Choosing operators to bound an ionization energy: 5 electrons in 4 orbitals of the radical C=[C]N with its C1–C2–N angle at 85°

The radical C₂H₄N (SMILES C=[C]N, with its heavy atoms numbered from the left), with its C1–C2–N angle set to 85°. Bond lengths in Å: C1–C2 1.31; C2–N 1.35. We keep 5 electrons in 4 localized ROHF/cc-pVDZ orbitals of the doublet, and freeze the other 18. Filled in the mean field: 1 = π(C2–N), 2 = sp(C2). Half filled: 3 = p(C1) + p(C2) − p(N). Empty: 4 = π*(C1–C2).

Let a_p and b_p remove an up and a down electron from orbital p, and E_pq = a_p†a_q + b_p†b_q. Then H = Σ h_pq E_pq + ½ Σ (pq|rs) (E_pq E_rs − δ_qr E_ps) is defined by these rounded integrals, with h_pq = h_qp and (pq|rs) = (qp|rs) = (rs|pq). Any others are set to zero. That can drop small repulsion integrals. With that and the rounding, this H is only a model of the active space. Energies are in millihartree.
h11 = −2035, h22 = −1987, h33 = −1645, h44 = −1664, h12 = −57, h13 = 8, h14 = 95, h23 = −26, h24 = −43, h34 = 189
(11|11) = 540, (11|22) = 327, (11|33) = 362, (11|44) = 380, (22|22) = 603, (22|33) = 324, (22|44) = 485, (33|33) = 438, (33|44) = 399, (44|44) = 521
(12|12) = 12, (13|13) = 71, (14|14) = 51, (23|23) = 21, (24|24) = 64, (34|34) = 77
(11|12) = 13, (11|13) = −89, (11|14) = 37, (11|23) = −2, (11|24) = 4, (11|34) = −55, (22|12) = 10, (22|13) = 31, (22|14) = −73, (22|23) = 46, (22|24) = 28, (22|34) = −62, (33|12) = −7, (33|13) = 30, (33|14) = 14, (33|23) = −22, (33|24) = −11, (33|34) = 45, (44|12) = 4, (44|13) = 37, (44|14) = −56, (44|23) = 12, (44|24) = 9, (44|34) = −35
(12|13) = −7, (12|14) = −4, (12|23) = 11, (12|24) = −18, (12|34) = −12, (13|14) = −34, (13|23) = −3, (13|24) = −10, (13|34) = 34, (14|23) = −16, (14|34) = 25, (23|24) = −12, (23|34) = −25, (24|34) = −6

Let E₁ be the lowest energy of this finite-basis H for 5 electrons with total spin 1/2 (sector 1), and E₂ that for 4 electrons with total spin 1 (sector 2), in the same orbitals. To bound E₂ − E₁ we need both energies from both sides. ⟨H⟩ is linear in the moments γ_pq = ⟨E_pq⟩ and Γ(pq|rs) = ⟨E_pq E_rs⟩ − δ_qr γ_ps, the spin-free one- and two-electron reduced density matrices (RDMs). As H is real, we can take the state to be real, with γ_pq = γ_qp and Γ(pq|rs) = Γ(rs|pq) = Γ(qp|sr). Minimizing ⟨H⟩ over all values of the moments that meet a chosen set of necessary conditions is a semidefinite program, and gives a lower bound (the variational 2-RDM method, or bootstrap).

Our operators are the excitations E_pq, the triplet excitations M_pq = √6 b_p†a_q, the singlet pairs S_pq = b_q a_p + b_p a_q, the triplet pairs T_pq = √6 a_q a_p, the hole pairs S† and T†, and c_p = √2 a_p and c†. The square roots only clear fractions. Averaging a state over all directions of its spin leaves γ and Γ unchanged, so we always do so, for trial states too. Then γ and Γ determine the averages of our operators' products. Normal ordering gives
⟨E_pq†E_rs⟩ = δ_pr γ_qs + Γ(qp|rs)
⟨M_pq†M_rs⟩ = 3δ_pr γ_qs − Γ(qp|rs) − 2Γ(qs|rp)
⟨S_pq†S_rs⟩ = Γ(pr|qs) + Γ(ps|qr)
⟨T_pq†T_rs⟩ = Γ(pr|qs) − Γ(ps|qr)
For holes, add 2δ_pq w_rs + 2δ_rs w_pq − δ_ps w_rq − δ_rq w_ps to each Γ(pq|rs), where w = δ − γ.

The N-representability conditions that we impose are:
- Sum rules, two for the number of electrons and one for the total spin: in sector 1, Σ γ_pp = 5, Σ_r Γ(pq|rr) = 4γ_pq and Σ Γ(pq|qp) = −4, and in sector 2, Σ γ_pp = 4, Σ_r Γ(pq|rr) = 3γ_pq and Σ Γ(pq|qp) = −4.
- Box bounds: 0 ≤ γ_pp ≤ 2, 0 ≤ Γ(pp|qq) ≤ 4, and any other γ is within ±1 and Γ within ±2.
- ⟨A†A⟩ ≥ 0 for each single operator A above.
- The square O†O has ⟨O†O⟩ ≥ 0 for every real combination O of the operators in a chosen basis, so that their moment matrix ⟨A†B⟩ is positive semidefinite. It has a block for each type of operator, and the constant 1 counts as type E. Complete blocks give the P (S, T), Q (S†, T†) and G (E, M) conditions.

This H is small enough to diagonalize, so we do that first. To make a trial state for each sector, we take the main kets of its exact lowest state, and optimize and round their amplitudes. Each trial state, which we don't normalize, gives an upper bound. In its kets, pq creates the singlet pair a_p†b_q† + a_q†b_p†, pp creates a_p†b_p†, and a lone p creates a_p†.
ψ₁ = 100|11 22 3⟩ + 14|11 33 2⟩ − 12|11 34 2⟩ − 8|11 44 3⟩ − 7|22 33 1⟩ − 6|11 24 3⟩ + 5|22 34 1⟩ − 5|22 44 3⟩ + 4|22 44 1⟩ − 3|11 22 4⟩ − 3|11 44 2⟩ − 3|14 33 2⟩ − 3|22 33 4⟩ − 2|13 22 4⟩ − 2|24 33 1⟩
Its energy is U₁ ≈ −6000.451, and its correlation energy, counted from its first ket, is 18.5. The orbitals hold 1.98, 1.95, 1.02 and 0.05 electrons.

ψ₂ = 50|11 2 3⟩ − 13|11 2 4⟩ − 12|22 1 3⟩ + 11|33 1 2⟩ − 7|34 1 2⟩ − 5|12 3 4⟩ − 4|11 3 4⟩ − 3|44 2 3⟩ + 2|33 1 4⟩ − 2|44 1 2⟩ − |33 2 4⟩
Its energy is U₂ ≈ −5624.127, and its correlation energy, counted from the determinant of its most occupied natural orbitals, is 14.4. The orbitals hold 1.86, 1.04, 0.98 and 0.12 electrons. We also solve each sector with complete blocks beforehand, and use those bounds and the exact energies to decide when to stop.

Each sector's gap is its U minus its lower bound, a gain is a rise of that bound, and the window on E₂ − E₁ is the sum of the two gaps. We use one basis for both sectors. We start with the operators that come nearest to annihilating ψ₁:
Block E: E12, E13, E14, E21, E23, E24, E34, E44
Block M: all but M31, M32, M33, M41, M42 and M43
Block S: S14, S24, S33, S34, S44
Block S†: all but S34† and S44†
Block T: T14, T24, T34
Block T†: all but T34†
Block c: c4
Block c†: c1†, c2†
The bounds are then −6928 and −6619.

At each step we look for single operators or groups of up to three that would rule out either sector's minimizer, and shortlist them by cheap estimates that use the trial states. We try each candidate by solving both sectors again, and keep the one that narrows the window most per operator. Those that we show or work through are picked afterwards: the winner, the best for each sector alone, and a sample that favours the better ones. We give each with the lowest eigenvalue that its block would have at each sector's minimizer. It can gain only where that is negative. Choices are made before rounding, and ties or very near ties are broken arbitrarily. Gains, losses and computed bounds follow from the rounded gaps, so a very small gain or loss shows as zero. Moments, matrix entries, weights and other diagnostics are each rounded from unrounded values, so they can disagree in the last digits, or show as zero when small. Numbers are computed in floating point unless they are called proved. Proved bounds are rounded outwards, and their differences come from the printed numbers. By the minimizer we mean the optimal moments, taken near their analytic centre if they aren't unique.

The dual solution is a certificate: it writes ⟨H⟩ as the bound plus nonnegative terms, such as weighted squares. A term's slack is its value in ψ, so the slacks add up to the gap and show where the bound, or ψ, falls short. In a tight certificate, an operator's square can therefore have a large weight only if the operator nearly annihilates ψ. A certificate's split into squares isn't unique, so squares that we quote in different places can come from different splits.

Step 1. The gaps are 928 and 995. We try 18 candidates, and show 6.
Sector 1. Terms with most slack, taking at most one from each block: 68(2 − Γ(13|14)) has 134; 68(2 + Γ(13|34)) has 130; 64(2 + Γ(24|24)) has 118.
Sector 1. The off-diagonal moments that lower the minimizer's energy most, relative to ψ₁, are γ34 = −1 (−0.05 in ψ₁; coefficient 378 in ⟨H⟩, counting every term with this moment), γ14 = −1 (−0.03 in ψ₁; coefficient 190 in ⟨H⟩), Γ(13|14) = 2 (0.03 in ψ₁; coefficient −68 in ⟨H⟩) and Γ(13|34) = −2 (−0.09 in ψ₁; coefficient 68 in ⟨H⟩).
Sector 2. Slack in each block or other part of the certificate, leaving out any that rounds to zero: box bounds 886, single operators 2, E 9, M 19, S 10, S† 21, T† 48.
Sector 2. Off the diagonal, the energy is lowered most by γ34 = −0.70 (−0.25 in ψ₂; coefficient 378 in ⟨H⟩), γ14 = −1 (−0.17 in ψ₂; coefficient 190 in ⟨H⟩) and Γ(13|14) = 2 (0.00 in ψ₂; coefficient −68 in ⟨H⟩).
The minimizer in sector 2 has Γ(23|24) = 2 (0.01 in ψ₂; coefficient −24 in ⟨H⟩) and Γ(14|23) = 2 (0.00 in ψ₂; coefficient −32 in ⟨H⟩). For A = S34†, B = S22† and C = S12†,
⟨A†A⟩ = 2 − γ33 − γ44 + Γ(33|44) + Γ(34|43) = 0.69
⟨A†B⟩ = 2Γ(23|24) = 4, ⟨B†B⟩ = 4 − 4γ22 + 2Γ(22|22) = 0.19
⟨A†C⟩ = Γ(13|24) + Γ(14|23) = 4, ⟨B†C⟩ = −2γ12 + 2Γ(12|22) = −0.14, ⟨C†C⟩ = 2 − γ11 − γ22 + Γ(11|22) + Γ(12|21) = 0.31
So O = A − 0.8B − 0.7C has ⟨O†O⟩ = −11, against 0.9 in ψ₂.
add | eigenvalue in sector 1 | in sector 2 | gain in sector 1 | in sector 2
E41 | −3.4 | −3.4 | 354 | 329
E43 | −3.7 | −3.7 | 289 | 327
M41 | −10 | −11 | 387 | 341
S34† | −7.3 | −7.1 | 491 | 422
S44† | −6.7 | −7.3 | 393 | 345
c3†, c4† | −1.4 | −0.60 | 23 | 7
We keep S34†. The new certificate in sector 1 has S34† in the square of S13† − 0.74 S23† − 0.5 S11† + 0.41 S34† + …, with weight 83, and its cross terms with S34† supply all of the coefficient −68 of Γ(13|14) in ⟨H⟩.

Step 2. The gaps are 437 and 573. We try 21 candidates, and show 5.
Sector 2. Slack by part: box bounds 487, E 8, M 8, S 5, S† 45, T† 20.
The minimizer in sector 2 has Γ(24|24) = −2 (0.00 in ψ₂; coefficient 64 in ⟨H⟩), Γ(14|14) = −2 (−0.10 in ψ₂; coefficient 51 in ⟨H⟩), γ11 = 1.73, γ22 = 1.11, γ44 = 0.40, Γ(11|11) = 1.46, Γ(12|12) = 0.00, Γ(22|22) = 0.22 and Γ(44|44) = 0.09. For O = S44† + 0.9 S11† + 0.9 S22†,
⟨O†O⟩ = [4 − 4γ44 + 2Γ(44|44)] + 0.81[4 − 4γ11 + 2Γ(11|11)] + 0.81[4 − 4γ22 + 2Γ(22|22)] + 3.6Γ(14|14) + 3.6Γ(24|24) + 3.24Γ(12|12) = 2.58 + 0.00 + 0.00 − 7.20 − 7.20 + 0.00 = −11.82, against 3.2 in ψ₂.
add | eigenvalue 1 | eigenvalue 2 | gain 1 | gain 2
E11 | −1.5 | −1.8 | 59 | 132
M41 | −7.6 | −7.6 | 243 | 263
M42 | −7.6 | −8.0 | 214 | 237
S44† | −6.8 | −7.3 | 393 | 435
T34† | −3.7 | −4.7 | 83 | 104
We keep S44†, which puts a singlet pair into π*(C1–C2).

Step 3. The gaps are 43.7 and 138.0. We try 21 candidates, and show 8.
Sector 2. Slack by part: box bounds 24, E 18, M 3, S 2, S† 79, T† 12.
Sector 2. Terms with most slack: the square of S24† + 0.93 S13† − 0.72 S23† + 0.7 S44† + … with weight 27 has 53; 12(2 − Γ(14|23)) has 24.
Sector 2. Off the diagonal, the energy is lowered most by Γ(14|23) = 2 (0.00 in ψ₂; coefficient −32 in ⟨H⟩), Γ(23|34) = 1.10 (−0.12 in ψ₂; coefficient −50 in ⟨H⟩) and γ24 = 0.65 (0.06 in ψ₂; coefficient −86 in ⟨H⟩).
The minimizer in sector 2 has Γ(14|23) = 2 (0.00 in ψ₂; coefficient −32 in ⟨H⟩), γ22 = 1.12, γ44 = 0.21, Γ(14|41) = −0.14 and Γ(23|32) = −0.82. For O = E14 − 0.9 E32,
⟨O†O⟩ = [γ44 + Γ(14|41)] + 0.81[γ22 + Γ(23|32)] − 1.8Γ(14|23) = 0.07 + 0.24 − 3.60 = −3.29, against 0.17 in ψ₂.
add | eigenvalue 1 | eigenvalue 2 | gain 1 | gain 2
E11 | −0.044 | −0.75 | 0.8 | 33.0
E32 | −1.6 | −2.5 | 27.7 | 55.9
E41 | −1.2 | −1.5 | 21.3 | 28.2
M31 | −1.0 | −0.89 | 17.3 | 16.3
M42 | −0.76 | −1.6 | 21.3 | 19.6
S13 | −0.11 | −0.47 | 4.0 | 15.8
S22 | −0.091 | −1.2 | 2.0 | 21.4
T34† | −2.9 | −3.6 | 26.4 | 30.7
We keep E32.

Step 4. The gaps are 15.95 and 82.1. We try 24 candidates, and show 6.
Sector 1. Slack by part: E 2.7, M 0.7, S 1.8, S† 9.1, T† 1.7.
Sector 1. Terms with most slack: the square of S13† + 0.71 S22† − 0.64 S14† + 0.5 S11† + … with weight 63 has 7.0; the square of E34 + 0.65 E24 + 0.29 E21 + 0.26 E14 + … with weight 61 has 1.9.
Sector 2. Terms with most slack: the square of S13† + 0.49 S22† − 0.48 S14† − 0.46 S23† + … with weight 50 has 31; the square of T12† + 0.6 T24† − 0.33 T23† + 0.3 T14† + … with weight 21 has 13.
Sector 2. Off the diagonal, the energy is lowered most by γ14 = −0.36 (−0.17 in ψ₂; coefficient 190 in ⟨H⟩), Γ(11|14) = −0.44 (−0.18 in ψ₂; coefficient 74 in ⟨H⟩), Γ(34|43) = −0.22 (0.01 in ψ₂; coefficient 77 in ⟨H⟩) and γ34 = −0.29 (−0.25 in ψ₂; coefficient 378 in ⟨H⟩).
The minimizer in sector 2 has Γ(14|33) = −0.49 (−0.17 in ψ₂; coefficient 28 in ⟨H⟩), Γ(14|41) = −0.22 (−0.06 in ψ₂; coefficient 51 in ⟨H⟩), γ33 = 0.99, γ34 = −0.29, γ44 = 0.24, Γ(14|43) = 0.01, Γ(33|33) = 0.11, Γ(33|34) = −0.08 and Γ(34|43) = −0.22. For O = E14 + 0.7 E34 + 0.6 E33,
⟨O†O⟩ = [γ44 + Γ(14|41)] + 0.49[γ44 + Γ(34|43)] + 0.36[γ33 + Γ(33|33)] + 1.4Γ(14|43) + 1.2Γ(14|33) + 0.84[γ34 + Γ(33|34)] = 0.02 + 0.01 + 0.40 + 0.01 − 0.59 − 0.31 = −0.46, against 0.10 in ψ₂.
add | eigenvalue 1 | eigenvalue 2 | gain 1 | gain 2
E11, E22, E33 | −0.041 | −0.64 | 3.13 | 38.5
E11, E41, E43 | −0.085 | −0.56 | 3.73 | 20.3
E33 | −0.032 | −0.38 | 1.81 | 21.7
S11, S13, S22 | −0.15 | −0.67 | 5.56 | 25.3
S11, S13, S23 | −0.12 | −0.79 | 3.63 | 28.1
S13 | −0.095 | −0.50 | 2.78 | 16.5
We keep E33. To see why E34 and E33 go together, note that E34|11 2 4⟩ = E33|11 2 3⟩. These kets have amplitudes −13 and 50 in ψ₂, so they cancel in E34 + 0.26 E33. Its square averages to 0.038 in ψ₂, against 0.12 for E34 alone. The new certificate in sector 2 has E33 in the square of E34 + 0.8 E14 + 0.6 E33 − 0.33 E44 + …, with weight 43, and its cross terms with E33 supply 52 of the coefficient 90 of Γ(33|34) in ⟨H⟩.

Step 5. The gaps are 14.14 and 60.4. We try 25 candidates, and show 9.
The minimizer in sector 2 has Γ(11|14) = −0.50 (−0.18 in ψ₂; coefficient 74 in ⟨H⟩), γ14 = −0.41 (−0.17 in ψ₂; coefficient 190 in ⟨H⟩), Γ(14|41) = −0.12 (−0.06 in ψ₂; coefficient 51 in ⟨H⟩), γ11 = 1.66, γ44 = 0.23 and Γ(11|11) = 1.39. For O = E14 + 0.3 E11,
⟨O†O⟩ = [γ44 + Γ(14|41)] + 0.09[γ11 + Γ(11|11)] + 0.6[γ14 + Γ(11|14)] = 0.110 + 0.275 − 0.546 = −0.161, against 0.16 in ψ₂.
add | eigenvalue 1 | eigenvalue 2 | gain 1 | gain 2
E11 | −0.010 | −0.26 | 0.47 | 5.5
E22 | −0.015 | −0.22 | 1.10 | 9.9
E42 | −0.032 | −0.10 | 1.48 | 3.0
M33, M41, M43 | −0.11 | −0.67 | 2.80 | 16.2
M42 | −0.029 | −0.073 | 0.62 | 0.3
S11, S13, S22 | −0.14 | −0.71 | 5.13 | 32.9
S13 | −0.083 | −0.57 | 2.85 | 19.2
T12, T13, T23 | 0.050 | −0.068 | 0.00 | 0.4
T13, T23 | 0.052 | −0.0045 | 0.00 | 0.0
We keep S13. Note that S34|34 1 2⟩ = 2 S13|11 2 3⟩. These kets have amplitudes −7 and 50 in ψ₂, so they cancel in S34 + 0.28 S13. Its square averages to 0.0090 in ψ₂, against 0.067 for S34 alone. The new certificate in sector 2 has S13 in the square of S34 + 0.43 S13 + 0.31 S33 + 0.27 S14 + …, with weight 65, and its cross terms with S13 supply 56 of the coefficient 68 of Γ(13|34) in ⟨H⟩.

Step 6. The gaps are 11.29 and 41.2. We try 23 candidates, and show 10.
The minimizer in sector 2 has Γ(22|24) = −0.19 (−0.01 in ψ₂; coefficient 56 in ⟨H⟩) and γ24 = −0.09 (0.06 in ψ₂; coefficient −86 in ⟨H⟩). For A = E24, B = E22 and C = E33,
⟨A†A⟩ = γ44 + Γ(24|42) = 0.09
⟨A†B⟩ = γ24 + Γ(22|24) = −0.28, ⟨B†B⟩ = γ22 + Γ(22|22) = 1.02
⟨A†C⟩ = Γ(24|33) = 0.08, ⟨B†C⟩ = Γ(22|33) = 1.05, ⟨C†C⟩ = γ33 + Γ(33|33) = 1.12
So O = A + 0.9B − 0.8C has ⟨O†O⟩ = −0.51, against 0.12 in ψ₂.
add | eigenvalue 1 | eigenvalue 2 | gain 1 | gain 2
1 | −0.010 | −0.10 | 0.80 | 5.7
E22 | −0.014 | −0.31 | 0.89 | 11.5
E41, E42, E43 | −0.045 | −0.17 | 3.33 | 10.9
E43 | −0.015 | −0.085 | 0.19 | 2.3
M32, M42, M43 | −0.062 | −0.33 | 1.46 | 3.9
M41, M42, M43 | −0.083 | −0.38 | 2.29 | 5.4
M43 | −0.013 | −0.22 | 0.13 | 1.7
S11 | −0.013 | −0.11 | 0.30 | 2.2
S22 | −0.050 | −0.60 | 1.63 | 9.2
T12, T13 | 0.054 | −0.0080 | 0.00 | 0.0
We keep E22, which counts the electrons in sp(C2). Note that E33|11 2 3⟩ = E22|11 2 3⟩. So this ket of ψ₂ is annihilated by E33 − E22. Its square averages to 0.15 in ψ₂, against 1.1 for E33 alone. The new certificate in sector 2 has E22 in the square of E33 + 0.97 E34 − 0.67 E22 − 0.65 E23 + …, with weight 39, and its cross terms with E22 supply −51 of the coefficient −124 of Γ(22|34) in ⟨H⟩.

Step 7. The gaps are 10.40 and 29.68. We try 24 candidates, and show 6.
The minimizer in sector 2 has Γ(14|14) = −0.28 (−0.10 in ψ₂; coefficient 51 in ⟨H⟩) and Γ(11|14) = −0.30 (−0.18 in ψ₂; coefficient 74 in ⟨H⟩). For A = E14, B = E11, C = E41 and D = E42,
⟨A†A⟩ = γ44 + Γ(14|41) = 0.091
⟨A†B⟩ = γ14 + Γ(11|14) = −0.55, ⟨B†B⟩ = γ11 + Γ(11|11) = 3.37
⟨A†C⟩ = Γ(14|14) = −0.28, ⟨B†C⟩ = Γ(11|14) = −0.30, ⟨C†C⟩ = γ11 + Γ(14|41) = 1.72
⟨A†D⟩ = Γ(14|24) = 0.12, ⟨B†D⟩ = Γ(11|24) = 0.12, ⟨C†D⟩ = γ12 + Γ(14|42) = 0.24, ⟨D†D⟩ = γ22 + Γ(24|42) = 0.96
So O = A + 0.2B + 0.2C − 0.2D has ⟨O†O⟩ = −0.10, against 0.091 in ψ₂.
add | eigenvalue 1 | eigenvalue 2 | gain 1 | gain 2
E11, E41, E42 | −0.026 | −0.19 | 2.95 | 11.65
E31 | −0.021 | −0.12 | 0.82 | 4.88
M31 | −0.011 | −0.0013 | 0.21 | 0.01
M42, M43 | −0.069 | −0.21 | 1.38 | 2.79
S12 | −0.0032 | −0.059 | 0.18 | 1.38
S22 | −0.043 | −0.40 | 1.56 | 6.46
We keep S22, which takes a singlet pair from sp(C2). The new certificate in sector 2 has S22 in the square of S44 + 0.5 S33 + 0.36 S24 + 0.34 S22 + …, with weight 29, and its cross terms with S22 supply 40 of the coefficient 64 of Γ(24|24) in ⟨H⟩.

Step 8. The gaps are 8.84 and 23.22. We try 23 candidates, and show 8.
Sector 1. Slack by part: E 1.7, M 1.2, S 1.7, S† 3.5, T† 0.7.
Sector 2. Slack by part: E 8.3, M 0.4, S 4.5, S† 9.8, T 0.2.
The minimizer in sector 2 has γ14 = −0.2574 (−0.17 in ψ₂; coefficient 190 in ⟨H⟩), γ22 = 1.1099, γ44 = 0.1375, Γ(14|22) = −0.2122, Γ(14|41) = −0.0367 and Γ(22|22) = 0.245. For O = E14 − 0.54 E22 + 0.86,
⟨O†O⟩ = [γ44 + Γ(14|41)] + 0.2916[γ22 + Γ(22|22)] + 0.7396 − 1.08Γ(14|22) + 1.72γ14 − 0.9288γ22 = 0.1008 + 0.3951 + 0.7396 + 0.2292 − 0.4427 − 1.0309 = −0.0089, against 0.049 in ψ₂.
add | eigenvalue 1 | eigenvalue 2 | gain 1 | gain 2
1 | −0.0016 | −0.026 | 0.05 | 3.19
E11, E41, E43 | −0.026 | −0.13 | 1.72 | 9.06
E31 | −0.021 | −0.11 | 0.77 | 4.18
E41 | −0.017 | −0.055 | 1.48 | 2.92
E43 | −0.0078 | −0.015 | 0.08 | 0.52
M33 | −0.035 | −0.018 | 0.77 | 0.10
M41 | −0.012 | −0.11 | 0.21 | 1.30
S11 | −0.021 | −0.18 | 0.61 | 6.23
We keep S11, which takes a singlet pair from π(C2–N). The new certificate in sector 2 has S11 in the square of S44 + 0.79 S14 + 0.52 S33 + 0.24 S11 + …, with weight 27, and its cross terms with S11 supply 26 of the coefficient 51 of Γ(14|14) in ⟨H⟩.

Step 9. The gaps are 8.23 and 16.99. We try 20 candidates, and show 11.
Sector 1. Off the diagonal, the energy is lowered most by γ34 = −0.070 (−0.051 in ψ₁; coefficient 378 in ⟨H⟩), Γ(11|13) = 0.10 (0.06 in ψ₁; coefficient −178 in ⟨H⟩), γ14 = −0.051 (−0.029 in ψ₁; coefficient 190 in ⟨H⟩) and Γ(24|24) = −0.20 (−0.15 in ψ₁; coefficient 64 in ⟨H⟩).
Sector 2. Terms with most slack: the square of E34 + 0.93 E33 − 0.53 E22 − 0.44 E32 + … with weight 63 has 4.1; the square of S44 + 0.48 S14 + 0.46 S33 + 0.37 S34 + … with weight 40 has 3.7; the square of S23† + 0.88 S14† + 0.74 S12† − 0.52 S22† + … with weight 22 has 2.9.
Sector 2. Off the diagonal, the energy is lowered most by γ14 = −0.200 (−0.169 in ψ₂; coefficient 190 in ⟨H⟩), Γ(14|14) = −0.20 (−0.10 in ψ₂; coefficient 51 in ⟨H⟩) and Γ(22|34) = −0.21 (−0.25 in ψ₂; coefficient −124 in ⟨H⟩).
The minimizer in sector 2 has Γ(24|34) = 0.086 (−0.01 in ψ₂; coefficient −12 in ⟨H⟩), Γ(14|34) = −0.11 (−0.04 in ψ₂; coefficient 50 in ⟨H⟩), Γ(11|33) = 1.72, Γ(12|33) = 0.25, Γ(13|31) = −0.93, Γ(13|32) = −0.01, Γ(22|33) = 1.03, Γ(23|32) = −0.91 and Γ(44|44) = 0.06. For O = S23 − S44 − 0.5 S13,
⟨O†O⟩ = [Γ(22|33) + Γ(23|32)] + 2Γ(44|44) + 0.25[Γ(11|33) + Γ(13|31)] − 4Γ(24|34) − [Γ(12|33) + Γ(13|32)] + 2Γ(14|34) = 0.12 + 0.12 + 0.20 − 0.34 − 0.24 − 0.22 = −0.36, against 0.10 in ψ₂.
add | eigenvalue 1 | eigenvalue 2 | gain 1 | gain 2
E11 | −0.0028 | −0.036 | 0.07 | 1.29
E31 | −0.021 | −0.088 | 0.69 | 2.09
E41 | −0.014 | −0.026 | 1.28 | 2.10
E42 | −0.0041 | −0.051 | 0.12 | 1.39
E43 | −0.0067 | −0.012 | 0.04 | 0.30
M41, M42 | −0.022 | −0.035 | 0.52 | 0.22
M41, M42, M43 | −0.064 | −0.13 | 1.53 | 1.44
M41, M43 | −0.043 | −0.062 | 0.89 | 0.51
M42 | −0.017 | −0.0046 | 0.40 | 0.03
M42, M43 | −0.049 | −0.023 | 0.97 | 0.08
S23 | −0.039 | −0.21 | 1.14 | 3.94
We keep S23.

Step 10. The gaps are 7.09 and 13.05. We try 21 candidates, and show 7.
The minimizer in sector 2 has Γ(33|34) = −0.061 (−0.050 in ψ₂; coefficient 90 in ⟨H⟩) and Γ(13|24) = 0.10 (0.03 in ψ₂; coefficient −20 in ⟨H⟩). For A = S34, B = S33 and C = S12,
⟨A†A⟩ = Γ(33|44) + Γ(34|43) = 0.088
⟨A†B⟩ = 2Γ(33|34) = −0.121, ⟨B†B⟩ = 2Γ(33|33) = 0.171
⟨A†C⟩ = Γ(13|24) + Γ(14|23) = 0.113, ⟨B†C⟩ = 2Γ(13|23) = 0.040, ⟨C†C⟩ = Γ(11|22) + Γ(12|21) = 0.92
So O = A + 0.7B − 0.2C has ⟨O†O⟩ = −0.017, against 0.024 in ψ₂.
add | eigenvalue 1 | eigenvalue 2 | gain 1 | gain 2
1 | −0.0014 | −0.020 | 0.06 | 1.59
E11 | −0.0022 | −0.041 | 0.06 | 1.59
E41 | −0.014 | −0.026 | 1.10 | 1.64
E41, E42, E43 | −0.027 | −0.036 | 1.67 | 3.11
M41, M43 | −0.030 | −0.023 | 0.57 | 0.25
M42 | −0.020 | −0.0017 | 0.60 | 0.02
S12 | −0.0042 | −0.12 | 0.22 | 2.22
We keep E41, which moves an electron from π(C2–N) to π*(C1–C2).

Step 11. The gaps are 5.99 and 11.41. We try 18 candidates, and show 7.
The minimizer in sector 2 has Γ(24|24) = −0.034 (0.000 in ψ₂; coefficient 64 in ⟨H⟩) and Γ(14|24) = 0.04 (−0.01 in ψ₂; coefficient 0 in ⟨H⟩). For A = S44, B = S22, C = S12 and D = S11,
⟨A†A⟩ = 2Γ(44|44) = 0.08
⟨A†B⟩ = 2Γ(24|24) = −0.068, ⟨B†B⟩ = 2Γ(22|22) = 0.24
⟨A†C⟩ = 2Γ(14|24) = 0.08, ⟨B†C⟩ = 2Γ(12|22) = 0.40, ⟨C†C⟩ = Γ(11|22) + Γ(12|21) = 0.93
⟨A†D⟩ = 2Γ(14|14) = −0.36, ⟨B†D⟩ = 2Γ(12|12) = 0.00, ⟨C†D⟩ = 2Γ(11|12) = 0.44, ⟨D†D⟩ = 2Γ(11|11) = 3.36
So O = A + 0.8B − 0.5C + 0.2D has ⟨O†O⟩ = −0.14, against 0.062 in ψ₂.
add | eigenvalue 1 | eigenvalue 2 | gain 1 | gain 2
E42 | −0.0066 | −0.040 | 0.15 | 1.04
E42, E43 | −0.011 | −0.043 | 0.57 | 1.47
M32 | −0.0048 | −0.0036 | 0.07 | 0.02
M33 | −0.029 | −0.0025 | 0.56 | 0.02
M33, M41, M42 | −0.033 | −0.029 | 0.90 | 0.43
M42 | −0.016 | −0.0024 | 0.46 | 0.01
S12 | −0.0050 | −0.12 | 0.22 | 2.12
We keep S12, which takes a singlet pair from π(C2–N) and sp(C2). Note that S22|22 1 3⟩ = −2 S12|11 2 3⟩. These kets have amplitudes −12 and 50 in ψ₂, so they cancel in S22 − 0.48 S12. Its square averages to 0.031 in ψ₂, against 0.18 for S22 alone. The new certificate in sector 2 has S12 in the square of S14 + 0.77 S44 + 0.76 S33 + 0.47 S22 − 0.38 S12 + …, with weight 21.

Step 12. The gaps are 5.77 and 9.29. We try 17 candidates, and show 9.
Sector 1. Slack by part: E 0.9, M 1.6, S 1.0, S† 1.9, T† 0.4.
Sector 2. Terms with most slack: the square of E34 + 0.84 E33 + 0.75 E14 − 0.48 E44 + … with weight 50 has 2.4; the square of S24 − 0.73 S14 − 0.7 S44 − 0.49 S33 + … with weight 34 has 1.6.
Sector 2. Off the diagonal, the energy is lowered most by γ14 = −0.199 (−0.169 in ψ₂; coefficient 190 in ⟨H⟩), Γ(11|14) = −0.24 (−0.18 in ψ₂; coefficient 74 in ⟨H⟩) and Γ(14|14) = −0.16 (−0.10 in ψ₂; coefficient 51 in ⟨H⟩).
The minimizer in sector 1 has Γ(44|44) = 0.045 (0.021 in ψ₁) and Γ(11|33) = 2.041 (2.017 in ψ₁). For A = M13, B = M44, C = M34 and D = M33,
⟨A†A⟩ = 3γ33 − 2Γ(11|33) − Γ(13|31) = 0.039
⟨A†B⟩ = −Γ(13|44) − 2Γ(14|43) = −0.0228, ⟨B†B⟩ = 3γ44 − 3Γ(44|44) = 0.050
⟨A†C⟩ = −3Γ(13|43) = 0.011, ⟨B†C⟩ = −3Γ(34|44) = −0.047, ⟨C†C⟩ = 3γ44 − 2Γ(33|44) − Γ(34|43) = 0.068
⟨A†D⟩ = −3Γ(13|33) = −0.263, ⟨B†D⟩ = −Γ(33|44) − 2Γ(34|43) = −0.051, ⟨C†D⟩ = 3γ34 − 3Γ(33|34) = −0.09, ⟨D†D⟩ = 3γ33 − 3Γ(33|33) = 2.88
So O = A + 0.9B + 0.6C + 0.1D has ⟨O†O⟩ = −0.018, against 0.069 in ψ₁.
add | eigenvalue 1 | eigenvalue 2 | gain 1 | gain 2
1 | −0.0014 | −0.0081 | 0.09 | 0.81
E31 | −0.0092 | −0.025 | 0.38 | 0.77
E42 | −0.0047 | −0.027 | 0.11 | 0.64
E43 | −0.0066 | −0.011 | 0.24 | 0.90
M31, M33 | −0.031 | −0.019 | 0.59 | 0.18
M33 | −0.030 | −0.0051 | 0.58 | 0.08
M42 | −0.016 | −0.0022 | 0.49 | 0.04
T12, T13 | 0.041 | −0.030 | 0.00 | 0.31
T34† | −0.030 | −0.040 | 0.50 | 0.34
We keep E31. Note that E34|34 1 2⟩ = 2 E31|11 2 3⟩. These kets have amplitudes −7 and 50 in ψ₂, so they cancel in E34 + 0.28 E31. Its square averages to 0.072 in ψ₂, against 0.12 for E34 alone. The new certificate in sector 2 has E31 in the square of E14 − 0.98 E34 − 0.77 E13 − 0.29 E31 + …, with weight 24, and its cross terms with E31 supply 14 of the coefficient 68 of Γ(13|34) in ⟨H⟩.

Step 13. The gaps are 5.39 and 8.52. We try 17 candidates, and show 5.
Sector 2. Slack by part: E 2.8, M 1.0, S 2.6, S† 2.1.
The minimizer in sector 2 has γ44 = 0.130 (0.117 in ψ₂) and Γ(14|41) = −0.02 (−0.06 in ψ₂; coefficient 51 in ⟨H⟩). For A = T14†, B = T24† and C = T34†,
⟨A†A⟩ = 6 − 3γ11 − 3γ44 + Γ(11|44) − Γ(14|41) = 0.270
⟨A†B⟩ = −3γ12 + Γ(12|44) − Γ(14|42) = −0.608, ⟨B†B⟩ = 6 − 3γ22 − 3γ44 + Γ(22|44) − Γ(24|42) = 2.71
⟨A†C⟩ = −3γ13 + Γ(13|44) − Γ(14|43) = −0.638, ⟨B†C⟩ = −3γ23 + Γ(23|44) − Γ(24|43) = −0.16, ⟨C†C⟩ = 6 − 3γ33 − 3γ44 + Γ(33|44) − Γ(34|43) = 2.74
So O = A + 0.24B + 0.2C has ⟨O†O⟩ = −0.027, against 0.040 in ψ₂.
add | eigenvalue 1 | eigenvalue 2 | gain 1 | gain 2
1 | −0.00019 | −0.0056 | 0.02 | 0.76
M32 | −0.0050 | −0.010 | 0.13 | 0.24
M33 | −0.030 | −0.0021 | 0.55 | 0.02
T12, T13 | 0.044 | −0.034 | 0.00 | 0.42
T34† | −0.025 | −0.047 | 0.37 | 0.51
We keep T34†.

Step 14. The gaps are 5.02 and 8.01. We try 16 candidates, and show 11.
The minimizer in sector 1 has Γ(14|34) = −0.08 (−0.04 in ψ₁; coefficient 50 in ⟨H⟩) and Γ(14|14) = −0.123 (−0.094 in ψ₁; coefficient 51 in ⟨H⟩). For A = E14, B = E23, C = E43 and D = E41,
⟨A†A⟩ = γ44 + Γ(14|41) = 0.0138
⟨A†B⟩ = Γ(14|32) = −0.0013, ⟨B†B⟩ = γ33 + Γ(23|32) = 0.055
⟨A†C⟩ = Γ(14|34) = −0.083, ⟨B†C⟩ = Γ(23|34) = 0.168, ⟨C†C⟩ = γ33 + Γ(34|43) = 1.03
⟨A†D⟩ = Γ(14|14) = −0.123, ⟨B†D⟩ = Γ(14|23) = 0.06, ⟨C†D⟩ = γ13 + Γ(14|43) = 0.09, ⟨D†D⟩ = γ11 + Γ(14|41) = 1.93
So O = A − 0.4B + 0.14C + 0.07D has ⟨O†O⟩ = −0.0076, against 0.0062 in ψ₁.
add | eigenvalue 1 | eigenvalue 2 | gain 1 | gain 2
1 | −0.00090 | −0.0059 | 0.11 | 0.46
E11 | −0.0014 | −0.012 | 0.11 | 0.46
E43 | −0.013 | −0.0079 | 0.57 | 0.46
M31 | −0.00049 | −0.00018 | 0.01 | 0.01
M32, M41 | −0.011 | −0.015 | 0.19 | 0.34
M33, M41 | −0.014 | −0.011 | 0.30 | 0.23
M33, M41, M43 | −0.027 | −0.020 | 0.54 | 0.34
M41 | −0.0043 | −0.0065 | 0.06 | 0.16
M41, M42, M43 | −0.029 | −0.021 | 0.71 | 0.30
M42 | −0.011 | −0.0048 | 0.26 | 0.11
M43 | −0.014 | −0.000048 | 0.12 | 0.00
We keep E43. The new certificate in sector 1 has E43 in the square of E14 + 0.22 E34 − 0.2 E23 + 0.09 E43 + …, with weight 96, and its cross terms with E43 supply 18 of the coefficient 50 of Γ(14|34) in ⟨H⟩.

Step 15. The gaps are 4.45 and 7.55. We try 13 candidates, and show 8.
The minimizer in sector 1 has Γ(24|24) = −0.212 (−0.15 in ψ₁; coefficient 64 in ⟨H⟩), γ22 = 1.93, γ44 = 0.0569 and Γ(24|42) = −0.0383. For O = E24 + 0.1 E42,
⟨O†O⟩ = [γ44 + Γ(24|42)] + 0.01[γ22 + Γ(24|42)] + 0.2Γ(24|24) = 0.0186 + 0.0189 − 0.0424 = −0.0049, against 0.0021 in ψ₁.
add | eigenvalue 1 | eigenvalue 2 | gain 1 | gain 2
1 | −0.00078 | −0.0017 | 0.07 | 0.12
E42 | −0.0092 | −0.0041 | 0.53 | 0.11
M32 | −0.0087 | −0.0078 | 0.10 | 0.16
M33 | −0.0064 | −0.0012 | 0.07 | 0.02
M33, M41, M43 | −0.012 | −0.016 | 0.18 | 0.24
M41, M43 | −0.0054 | −0.011 | 0.04 | 0.15
M42 | −0.013 | −0.0055 | 0.17 | 0.12
M43 | −0.0053 | −0.000055 | 0.04 | 0.00
We keep E42, which moves an electron from sp(C2) to π*(C1–C2). The new certificate in sector 1 has E42 in the square of E24 − 0.43 E14 − 0.25 E34 + 0.11 E42 + …, with weight 89, and its cross terms with E42 supply 20 of the coefficient 64 of Γ(24|24) in ⟨H⟩.

With 15 operators added, the gaps are 3.92 and 7.44. We stop here, because little is left to gain in this way. Complete blocks would leave 3.31 and 6.71. This is what each of the earlier choices is now worth:
operators | loss in sector 1 if removed | in sector 2
S34† | 5.60 | 3.90
S44† | 5.79 | 1.49
E32 | 0.20 | 0.65
E33 | 1.30 | 36.4
S13 | 0.10 | 3.19
E22 | 0.95 | 0.87
S22 | 0.49 | 3.61
S11 | 0.08 | 3.12
S23 | 0.01 | 3.21
E41 | 1.53 | 1.86
S12 | 0.11 | 2.02
E31 | 0.33 | 0.43
T34† | 0.81 | 0.19
E43 | 0.96 | 0.42

The sum-of-squares certificate for the conditions that we chose, rounded to rational numbers and verified in exact arithmetic, proves E₁ ≥ −6004.38. These are some of its main squares:
weight | operator | slack
152 | S11† − 0.42 S13† + 0.38 S12† + 0.14 S14† + … | 0.06
95 | E34 − 0.52 E23 + 0.44 E33 + 0.3 E14 + … | 0.94
94 | E24 − 0.3 E14 + 0.11 E42 − 0.08 E33 + … | 0.35
65 | S22† + 0.17 S23† + 0.16 S24† − 0.12 S14† + … | 0.22
Since S11† puts an electron into the nearly full π(C2–N), it nearly annihilates ψ₁, and its square averages to only 0.013 there.

The sum-of-squares certificate for the conditions that we chose, rounded to rational numbers and verified in exact arithmetic, proves E₂ ≥ −5631.57. These are some of its main squares:
weight | operator | slack
90 | S34 + 0.42 S33 − 0.33 S23 + 0.32 S13 + … | 0.4
56 | E14 + 0.59 E33 − 0.54 E44 − 0.45 E13 + … | 0.8
40 | S14 + 0.65 S44 + 0.41 S33 + 0.33 S22 + … | 1.2
12 | T14† − 0.33 T12† + 0.27 T34† + 0.22 T13† + … | 0.4
Since E14 takes an electron from the nearly empty π*(C1–C2), it nearly annihilates ψ₂, and its square averages to only 0.054 there.

With the trial states, we have proved −6004.38 ≤ E₁ ≤ −6000.45 and −5631.57 ≤ E₂ ≤ −5624.12, and so 368.88 ≤ E₂ − E₁ ≤ 380.26. In particular, sector 1 is the lower. This holds for this rounded H, and is not a bound for the real molecule. Our earlier diagonalization gave E₂ − E₁ ≈ 375.75.